An off-centre donor in a flat parabolic dot

The confinement has ω_x = 2 and ω_y = 2. In effective atomic units and without spin, H = ½p² + 2(x − 0.5)² + 2y² − 1/r. Enclose E, the lowest level with odd parity under y → −y, in the 2D continuum.

Bounds, including intermediate ones, are rounded outwards (lower ones down, upper ones up), and each ε up to which W ≥ 0 is proved is rounded down. Gaps and percentages come from the printed numbers.

Expanded, H = H₀ − 1/r with H₀ = ½p² + 2r² − 2x + 0.5. Its normal modes have Ω = 2 along x; Ω = 2 along y, with one quantum of 2 for the odd parity. So its spectrum in the sector starts at E₀ = 4.

Dropping the harmonic terms leaves the Coulomb level n = 3/2, so E ≥ −2/9. Giving 0.15p² to the attraction puts its level n = 3/2 at −(2/9)/0.3. Then H₀ − 0.15p² starts at 4·√0.7 ≥ 3.346. Together, E ≥ 2.605. From above, the trial function r e^(−λr) with n, abs(m) = 3/2, 1 has ⟨H⟩ = 0.5λ² − (2/3)λ + 0.5 + 10/λ², and λ = 2.3 gives E ≤ 3.503.

To prove E ≥ ε, show that H − ε has no negative eigenvalue. For a share t of the kinetic energy, write H − ε = [t(p² + λ²)/2 − 1/r] + W. The bracket is diagonal in the Sturmians, which are Coulomb functions with the common exponent λ and ⟨1/r⟩ = 1. Its entries are tλn − 1, with n = radial nodes + |m| + ½, so only the first few are negative. If W ≥ 0, then W ≥ WP(PWP)⁻¹PW for any projector P (Aronszajn), and with P on a few Sturmians that leaves a finite matrix. For one function φ, with w = ⟨s, Wφ⟩ on each Sturmian s, the determinant changes sign, so that one negative eigenvalue is lifted, if ⟨φ, Wφ⟩ + Σw²/(tλn − 1) < 0. Sturmians left out of a table have w = 0.

Take t = 0.187, λ = 3 and ε = 2.758. Then H₀ − 0.0935p² starts at 4·√0.813 ≥ 3.6066. That is at least ε + tλ²/2 = 3.5995, so W ≥ 0. For the single Sturmian φ with n, abs(m) = 3/2, 1,
  Wφ = [3.6585/r − 6.758 + 2r² − 2x]φ.
The table has each operator's element between s and φ at λ = 1. By scaling, w is their sum with the weights −6.758/3 ≈ −2.2527, 2/3³ ≈ 0.074074 and −2/3² ≈ −0.22222, plus 3.6585 for s = φ.
s (n, abs(m)) | overlap | r² | x | w | tλn − 1 | w²/(tλn − 1)
3/2, 1 | 3/2 | 15/2 | 0 | 0.8350 | −0.1585 | −4.399
5/2, 1 | −√3/2 | −15√3/2 | 0 | 0.9886 | 0.4025 | 2.428
5/2, 2 | 0 | 0 | 5√3/4 | −0.4811 | 0.4025 | 0.5750
7/2, 1 | 0 | 15√6/4 | 0 | 0.6804 | 0.9635 | 0.4805
7/2, 2 | 0 | 0 | −√15/4 | 0.2152 | 0.9635 | 0.04807
9/2, 1 | 0 | −3√10/4 | 0 | −0.1757 | 1.5245 | 0.02025
The last column and ⟨φ, Wφ⟩ = 0.8350 add up to −0.012 < 0. That lifts the bracket's only negative entry, so E ≥ 2.758.

A mixture φ = Σ c·s does better, at t = 0.18, λ = 3 and ε = 2.78. Then H₀ − 0.09p² starts at 4·√0.82 ≥ 3.6221. That covers ε + tλ²/2 = 3.59. With ⟨X⟩ for ⟨s, Xφ⟩ at λ = 3,
  w = ⟨s, Wφ⟩ = 2.46·n·c − 6.78⟨1⟩ + 2⟨r²⟩ − 2⟨x⟩.
s (n, abs(m)) | c | ⟨1⟩ | ⟨r²⟩ | ⟨x⟩ | w | tλn − 1 | w²/(tλn − 1)
3/2, 1 | 15 | 8.366 | 5.270 | 0.4811 | 8.206 | −0.19 | −354.4
5/2, 1 | −3 | −6.3587 | −9.6158 | −0.83333 | 7.097 | 0.35 | 143.9
5/2, 2 | 2 | 1.6667 | 1.9444 | 4.5638 | −4.239 | 0.35 | 51.34
7/2, 1 | −1 | 0.2475 | 6.518 | 0.5893 | 1.569 | 0.89 | 2.766
7/2, 2 | 0 | −0.7454 | −2.609 | −2.368 | 4.572 | 0.89 | 23.49
7/2, 3 | 0 | 0 | 0 | 1.065 | −2.130 | 0.89 | 5.098
9/2, 1 | 0 | 0.6455 | −0.2093 | −0.1521 | −4.491 | 1.43 | 14.10
9/2, 2 | 0 | 0 | 1.506 | −0.3434 | 3.699 | 1.43 | 9.568
9/2, 3 | 0 | 0 | 0 | −0.4025 | 0.8050 | 1.43 | 0.45
11/2, 1 | 0 | 0 | −1.626 | 0 | −3.252 | 1.97 | 5.368
11/2, 2 | 0 | 0 | −0.3287 | 0.3486 | −1.355 | 1.97 | 0.9320
13/2, 1 | 0 | 0 | 0.5197 | 0 | 1.039 | 2.51 | 0.43
Here Σ cw = 91.75 and the last column sums to −96.96. Their total is negative, so E ≥ 2.78.

Now P takes all Sturmians with n ≤ N. The upper bound is Rayleigh–Ritz's in the same shells, with its own λ, and both are checked in interval arithmetic.
N | functions | λ | t | lower | upper | gap/binding | seconds, given λ
3/2 | 1 | 2.8 | 0.204 | 2.769 | 3.51 | 0.62 | 0.02
5/2 | 3 | 4 | 0.1203 | 2.787 | 3.01 | 0.19 | 0.02
7/2 | 6 | 4.5 | 0.0985 | 2.8004 | 2.868 | 0.057 | 0.02
11/2 | 15 | 4.5 | 0.09791 | 2.80779 | 2.8123 | 0.0038 | 0.03
15/2 | 28 | 4.5 | 0.09787 | 2.808250 | 2.80855 | 2.5e-4 | 0.03
21/2 | 55 | 4.5 | 0.09787 | 2.8082872 | 2.8082929 | 4.8e-6 | 0.05
29/2 | 105 | 6 | 0.05949 | 2.80828964 | 2.80828979 | 1.3e-7 | 0.1
The binding energy obeys 1.19171021 ≤ E₀ − E ≤ 1.19171036, and relative gaps use its lower end. The earlier lower bounds fall short of the best upper one by 254% (free atom), 17% (shared kinetic energy), 4.2% (one-function projection) and 2.4% (mixture).

Keeping only the lowest angular momenta, at N = 15/2 and the same λ, with t searched afresh:
max abs(m) | its weight in ψ at N = 29/2 (uncertified) | lower | upper
1 | 0.85366 | 2.762 | 3.18
2 | 0.13651 | 2.8071 | 2.848
3 | 0.00940 | 2.80820 | 2.8111
4 | 4.1e-4 | 2.808215 | 2.80865
5 | 1.3e-5 | 2.808245 | 2.80855

At N = 15/2 and λ = 4.5, a small t leaves more Sturmians with tλn < 1, and a large t makes W ≥ 0 fail sooner:
t | 1/(tλ) | W ≥ 0 is proved up to ε = | lower
0.01 | 22.2 | 3.878 | none found
0.02 | 11.1 | 3.757 | none found
0.05 | 4.44 | 3.392 | 2.797
0.09787 | 2.27 | 2.80828 | 2.808250
0.19 | 1.17 | 1.676 | 1.67

The best Ritz function's moments (uncertified), with the first trial's in brackets, are ⟨1/r⟩ ≈ 1.28 (1.53), ⟨x²⟩ ≈ 0.369 (0.236), ⟨y²⟩ ≈ 0.650 (0.709) and ⟨x⟩ ≈ 0.377 (0).

Other levels, bounded the same way:
sector | level | lower | upper | level − E ≥ | ≤
even in y | 1 | −1.0678 | −1.0677 | −3.8761 | −3.8759

The sector's lowest level of H + gx is concave in g, and its slope is the mean ⟨x⟩. So the chords between lower bounds at ±g and E ≤ 2.80828979 enclose that mean.
g | lower at g | lower at −g | mean ≥ | ≤
0.6 | 2.99786882 | 2.54397828 | 0.31 | 0.45
0.06 | 2.83051481 | 2.78531814 | 0.370 | 0.383
0.006 | 2.81054564 | 2.80602617 | 0.3759 | 0.3773